Anisotropic two-mode Rabi model: bounds on ⟨σz⟩

A doublet (σz = ±1, σ₊ = σ₋† = |↑⟩⟨↓|) couples to untruncated oscillators a and b. In units of a's quantum,
H = a†a + b†b + 0.5σz + 0.4(abσ₊ + a†b†σ₋) + 0.6(a†b†σ₊ + abσ₋).
Enclose ⟨σz⟩ in the lowest of the states that H connects to |0,0,↓⟩ (no quanta in a, none in b).

Bounds, which may include a small safety margin, are rounded outwards (lower ones down, upper ones up), and pivots are rounded down. Widths come from the printed numbers.

abσ₊ annihilates |0,0,↓⟩, and a†b†σ₊ and a†b†σ₋ alternately generate |0,0,↓⟩, |1,1,↑⟩, |2,2,↓⟩, |3,3,↑⟩, |4,4,↓⟩, …. In this chain d(n) = ⟨n|H|n⟩ and β(n) = ⟨n−1|H|n⟩², counting sites from 0.
|2j,2j,↓⟩: d(2j) = 2j + 2j − 0.5 = 4j − 0.5, β(2j) = 0.16(2j)².
|2j+1,2j+1,↑⟩: d(2j+1) = (2j+1) + (2j+1) + 0.5 = 4j + 2.5, β(2j+1) = 0.36(2j+1)².
Thus d = −0.5, 2.5, 3.5, 6.5, 7.5, 10.5, 11.5, 14.5, … and β = 0, 0.36, 0.64, 3.24, 2.56, 9, 5.76, 17.64, ….

The lowest state is a trial state for H + εσz, whose lowest level therefore obeys E(ε) ≤ E(0) + ε⟨σz⟩. So E(0) is needed from above, and E(±ε) from below. The state ψ = (100, −20, 4, −1) has Σψ² = 10417 and Σdψ² = −5000 + 1000 + 56 + 6.5 = −3937.5, and the links subtract 2(2000√0.36 + 80√0.64 + 4√3.24) ≥ 2542.4, so ⟨H⟩ ≤ (−3937.5 − 2542.4)/10417 ≤ −0.622. Its own value of σz, (−10000 + 400 − 16 + 1)/10417 ≈ −0.923, is no bound.

For ε = 0.05, d(2j) = 4j − 0.55 and d(2j+1) = 4j + 2.55. For any weight q > 0, a link can lower the energy by at most qψ(n)² + (β/q)ψ(n−1)², by a completed square. So H ≥ diag R, with R(n) = d(n) − q(n) − β(n+1)/q(n+1) and q(0) = 0. The weights q(2j) = 1.6(2j) and q(2j+1) = 1.6(2j+1) give
R(2j) = 4j − 0.55 − 1.6(2j) − 0.225(2j+1) = 0.35j − 0.775,
R(2j+1) = 4j + 2.55 − 1.6(2j+1) − 0.1(2j+2) = 0.6j + 0.75.
Beyond site 3, R(n) ≥ R(4) = −0.075 ≥ x = −0.6685, so there the pivots of H − x, eliminated inwards by p(n) = d(n) − x − β(n+1)/p(n+1), are at least q(n). From q(4) = 6.4, rounding down:
p(3): 7.2185 − 2.56/6.4 → 6.8185
p(2): 4.1185 − 3.24/6.8185 → 3.6433
p(1): 3.2185 − 0.64/3.6433 → 3.0428
p(0): 0.1185 − 0.36/3.0428 → 0.0001
All are positive, so E(0.05) ≥ −0.6685.

For ε = −0.05, d(2j) = 4j − 0.45 and d(2j+1) = 4j + 2.45. The same q gives R(2j) = 0.35j − 0.675 and R(2j+1) = 0.6j + 0.65. Beyond site 3, R(n) ≥ R(4) = 0.025 ≥ x = −0.5764, and from q(4) = 6.4:
p(3): 7.0264 − 2.56/6.4 → 6.6264
p(2): 4.1264 − 3.24/6.6264 → 3.6374
p(1): 3.0264 − 0.64/3.6374 → 2.8504
p(0): 0.1264 − 0.36/2.8504 → 0.0001
So E(−0.05) ≥ −0.5764.

Hence ⟨σz⟩ ≥ (−0.6685 + 0.622)/0.05 = −0.93 and ⟨σz⟩ ≤ (−0.622 + 0.5764)/0.05 = −0.912. With more digits in the energies:
last site kept | ε | lower | upper | width/range of σz
1 | ±0.1 | −1.01 | −0.83 | 0.090
1 | ±0.01 | −1.69 | −0.15 | 0.77
1 | ±0.001 | −8.6 | 6.7 | 7.7
3 | ±0.1 | −0.926 | −0.914 | 0.0060
3 | ±0.01 | −0.926 | −0.914 | 0.0060
3 | ±0.001 | −0.98 | −0.86 | 0.060
8 | ±0.1 | −0.925 | −0.914 | 0.0055
8 | ±0.01 | −0.92077 | −0.91976 | 5.1e-4
8 | ±0.001 | −0.92032 | −0.92021 | 5.5e-5

The curvature −E″(0) ≈ 0.10 adds about 0.10|ε| to the width at small ε, while errors in the energies are divided by |ε|. From the row with last site 8 and ε = ±0.001, −0.92032 ≤ ⟨σz⟩ ≤ −0.92021.